Bounds on BLiH⁷⁺ (line with spacings R and 3R/2, R = 0.8 bohr) carried over from other molecules

Two electrons move in the continuum around fixed nuclei: H, Li and B lie on a line in that order, with spacings R and 3R/2, where R = 0.8. In atomic units Ĥ = h₁ + h₂ + 1/r₁₂, with h = −∇²/2 − 1/r_H − 3/r_Li − 5/r_B. Energies omit the nuclear repulsion, 3/0.8 + 15/1.2 + 5/2 = 18.75. The point group is C∞v, of whose rotations about the z axis only multiples of 45° are used to sort the states. How well do certified results for other charges and sizes bound the energy E of its lowest singlet and triplet, with no new integral?

Bounds are rounded outwards (lower ones down, upper ones up), with L/κ and its weighted sum rounded down and the cost of missing charge up. Percentages come from the printed numbers.

Let another molecule have the certified lower bound L, and fit on some of these centres when enlarged κ times. Scaling gives κT − ΣZ/r + 1/r₁₂ ≥ L/κ with its charges Z, where T is the kinetic energy. From a library of solved molecules of comparable charge and size, a linear program picks some, with weights w that use no more repulsion than Ĥ has (Σw ≤ 1), and leave a share t = 1 − Σwκ ≥ 0 of T. If charges totalling z are missing once w is rounded down, they and tT are bounded like a hydrogenic atom, which costs z²/t for singlets and 5z²/(8t) for triplets. Then E is at least Σ wL/κ less that cost. Each row names a molecule, its charges and the centres that it is put on, and κ is the first two centres' distance here over that in the molecule (rounded up if irrational).

singlets of diatomics | L | κ | Z at H | Z at Li | Z at B | L/κ | w
BeLi⁵⁺ (4, 3) on B, Li | −18.705 | 1.2/1.25 = 0.96 | 0 | 3 | 4 | −19.485 | 0.365
BeLi⁵⁺ (4, 3) on B, H | −16.063 | 2/2.5 = 0.8 | 3 | 0 | 4 | −20.079 | 0.304
NC¹¹⁺ (7, 6) on B, Li | −56.939 | 1.2/1 = 1.2 | 0 | 6 | 7 | −47.450 | 0.317
ON¹³⁺ (8, 7) on B, H | −73.250 | 2/1 = 2 | 7 | 0 | 8 | −36.625 | 0.012
weighted sum |  | 0.998 | 0.996 | 2.997 | 4.991 | −28.6972 | 0.998

With z = 0.004 + 0.003 + 0.009 and t = 0.002, E ≥ −28.6972 − 0.1280 = −28.8252.

singlets of up to three centres | L | κ | Z at H | Z at Li | Z at B | L/κ | w
BeLiH⁶⁺ (1, 3, 4) on H, Li, B | −18.622 | 0.8/1 = 0.8 | 1 | 3 | 4 | −23.278 | 0.802
BHe₂⁷⁺ (2, 2, 5) on H, Li, B | −27.411 | 0.8/0.8 = 1 | 2 | 2 | 5 | −27.411 | 0.098
BHe⁵⁺ (5, 2) on B, Li | −25.252 | 1.2/1.25 = 0.96 | 0 | 2 | 5 | −26.305 | 0.049
NC¹¹⁺ (7, 6) on B, Li | −56.939 | 1.2/1 = 1.2 | 0 | 6 | 7 | −47.450 | 0.049
weighted sum |  | 0.84544 | 0.998 | 2.994 | 4.286 | −24.9693 | 0.998

With z = 0.002 + 0.006 + 0.714 and t = 0.15456, E ≥ −24.9693 − 3.3727 = −28.3420. From above, the library's best singlet trial function for this shape, that of BHe₂⁷⁺ (2, 2, 5) on H, Li, B, with κ = 1, has T ≤ 21.867, 1/r₁₂ ≤ 2.794 and Σ1/r ≥ 1.013 at H, 1.707 at Li and 9.326 at B, so E ≤ 21.867 + (2.794 − 1.013 − 3·1.707 − 5·9.326) ≤ −28.103.

triplets of diatomics | L | κ | Z at H | Z at Li | Z at B | L/κ | w
LiHe³⁺ (3, 2) on B, Li | −8.111 | 1.2/2.5 = 0.48 | 0 | 2 | 3 | −16.898 | 0.032
BeHe⁴⁺ (4, 2) on B, H | −11.689 | 2/3 = 2/3 | 2 | 0 | 4 | −17.534 | 0.475
BeLi⁵⁺ (4, 3) on B, H | −14.909 | 2/2.5 = 0.8 | 3 | 0 | 4 | −18.637 | 0.016
B₂⁸⁺ (5, 5) on Li, B | −34.001 | 1.2/1 = 1.2 | 0 | 5 | 5 | −28.335 | 0.197
N₂¹²⁺ (7, 7) on Li, B | −65.329 | 1.2/0.8 = 1.5 | 0 | 7 | 7 | −43.553 | 0.278
weighted sum |  | 74867/75000 | 0.998 | 2.995 | 4.991 | −26.8574 | 0.998

With z = 0.002 + 0.005 + 0.009 and t = 133/75000, E ≥ −26.8574 − 0.0903 = −26.9477.

triplets of up to three centres | L | κ | Z at H | Z at Li | Z at B | L/κ | w
CHeH⁷⁺ (1, 2, 6) on H, Li, B | −27.488 | 0.8/0.8 = 1 | 1 | 2 | 6 | −27.488 | 0.03
BeLiH⁶⁺ (1, 3, 4) on H, Li, B | −17.886 | 0.8/1 = 0.8 | 1 | 3 | 4 | −22.358 | 0.307
BHe₂⁷⁺ (2, 2, 5) on H, Li, B | −22.799 | 0.8/0.8 = 1 | 2 | 2 | 5 | −22.799 | 0.33
BHe⁵⁺ (5, 2) on B, Li | −19.284 | 1.2/1.25 = 0.96 | 0 | 2 | 5 | −20.088 | 0.192
N₂¹²⁺ (7, 7) on Li, B | −65.329 | 1.2/0.8 = 1.5 | 0 | 7 | 7 | −43.553 | 0.138
weighted sum |  | 0.99692 | 0.997 | 2.991 | 4.984 | −25.0795 | 0.997

With z = 0.003 + 0.009 + 0.016 and t = 0.00308, E ≥ −25.0795 − 0.1591 = −25.2386. From above, the library's best triplet trial function for this shape, that of LiHeH⁴⁺ (1, 2, 3) on H, Li, B, with κ = 0.64, has T ≤ 6.708, 1/r₁₂ ≤ 0.524 and Σ1/r ≥ 1.166 at H, 2.589 at Li and 3.538 at B, so E ≤ 6.708/0.64² + (0.524 − 1.166 − 3·2.589 − 5·3.538)/0.64 ≤ −24.402.

Solving this system directly shows the losses. In brackets is each bound's distance from the direct upper bound, relative to the ionization energy (the ion's ground energy, from a separate trial function, less this level's upper bound: −15.526 + 28.113 = 12.587 for ¹Σ⁺, −15.526 + 24.513 = 8.987 for ³Σ⁺):

spin | direct enclosure | direct, without electron repulsion | carried lower bounds | carried upper bound
singlet | [−28.113857, −28.113743] | −31.062 (23%) | −28.8252 (5.7%), −28.3420 (1.8%) | −28.103 (0.085%)
triplet | [−24.5135645, −24.5135133] | −25.395 (9.8%) | −26.9477 (27%), −25.2386 (8.1%) | −24.402 (1.2%)

The carried bounds alone put the triplet at least 2.8644 above the singlet.